Relaxation rate of a birth–death process with mate-limited reproduction

A count n = 0, 1, 2, … rises by one at rate b(n) = 3(n + 1) + 0.25n²/(n + 1) (stimulated and spontaneous emission + mate-limited reproduction) and falls by one at rate d(n) = 6n + 16 min(n, 1) (decay + service). Bound the generator's gap Δ, with no cut-off on n.

Bounds are rounded outwards (lower ones down, upper ones up), and the constant B in Hardy's inequality is rounded up. Percentages come from the printed bounds.

For any observable f, the differences f(n+1) − f(n) decay under a tridiagonal matrix whose row n is −d(n), a(n) = b(n) + d(n+1), −b(n+1). Constants drop out, so its lowest level is Δ. A positive trial vector with successive ratios v(n) gives Chen's Barta-type bound Δ ≥ inf κ(n), κ = a(n) − d(n)/v(n−1) − b(n+1)v(n).
With v = 1, κ = (11n² + 33n + 23)/[4(n + 1)(n + 2)] for n ≥ 1, and runs 18.875, 67/24, 133/48, 2.7625, 2.76, 2.76, …. Its infimum is the limit n → ∞, so Δ ≥ 11/4.
With v = 3/2, κ = (9n³ + 149n² + 381n + 247)/[24(n + 1)(n + 2)] for n ≥ 1, and runs 253/16, 131/24, 559/96, 6.20, 6.57, 389/56, …. Its least value is at n = 1, so Δ ≥ 131/24.

From π(n+1)/π(n) = b(n)/d(n+1), the equilibrium π runs 0.849, 0.116, 0.025, 0.0069, 0.0022, …, with median 0. Hardy's inequality gives Δ ≥ 1/(4B), where B is the largest product of a tail's probability and the resistance Σ1/(πb) between it and the median. From the unrounded π, the largest is 0.035648 × 1.8036 for n ≥ 2. So Δ ≥ 1/(4 × 0.0643) ≥ 3.88.

To force κ ≥ x, take p(n) = b(n+1)v(n) from the pivots p(n) = a(n) − x − b(n)d(n)/p(n−1). Long values of b, d and a are shown to five digits, but used unrounded:
n | b | d | a | p at x = 8.2, rounded down | at 8.4, up
0 | 3 | 0 | 25 | 16.8 | 16.6
1 | 6.125 | 22 | 34.125 | 17.9 | 17.7
2 | 28/3 | 28 | 130/3 | 20.5 | 20.2
3 | 12.5625 | 34 | 52.5625 | 23.5 | 23.1
4 | 15.8 | 40 | 61.8 | 26.7 | 26.1
5 | 457/24 | 46 | 1705/24 | 30 | 29.1
6 | 156/7 | 52 | 562/7 | 33.4 | 32.1
7 | 25.53125 | 58 | 89.53125 | 36.9 | 35.1
8 | 259/9 | 64 | 889/9 | 40.6 | 38
9 | 32.025 | 70 | 108.025 | 44.6 | 40.7
10 | 388/11 | 76 | 1290/11 | – | 43.1
11 | 1849/48 | 82 | 6073/48 | – | 44.9
12 | 543/13 | 88 | 1765/13 | – | 45.6
13 | 2521/56 | 94 | 8121/56 | – | 43.9
14 | 724/15 | 100 | 2314/15 | – | 36
15 | 51.516 | 106 | 163.52 | – | 3.44
16 | 931/17 | 112 | 2937/17 | – | −1618
As p(9) ≥ (5/4)b(10), continue with v = 5/4. Then κ(10 + j) − 8.2 ≥ (31j³ + 723j² + 4317j + 1285)/[80(j + 11)(j + 12)] ≥ 0, so Δ ≥ 8.2. The pivot −1618 shows that a finite block has a level at or below 8.4, so Δ ≤ 8.4.

The same two tests, with x optimized:
pivots kept | tail v | Δ ≥ | Δ ≤ | width over the best upper bound | seconds
4 | 13/9 | 6.60 | 11.7 | 61% | 0.04
9 | 9/7 | 8.20 | 8.84 | 7.7% | 0.04
13 | 6/5 | 8.288 | 8.43 | 1.7% | 0.04
17 | 8/7 | 8.3043 | 8.331 | 0.32% | 0.05
21 | 10/9 | 8.30601 | 8.3105 | 0.054% | 0.04
26 | 11/10 | 8.30617 | 8.30661 | 0.0053% | 0.04
30 | 11/10 | 8.30619 | 8.30626 | <0.001% | 0.05

So 8.30619 ≤ Δ ≤ 8.30626, a width of under 0.001% of the upper bound. Hardy reaches 47% of that bound, and v = 3/2 reaches 66%. The test function n has ⟨b⟩/Var n ≈ 3.64/0.313, about 1.40 times that bound (uncertified).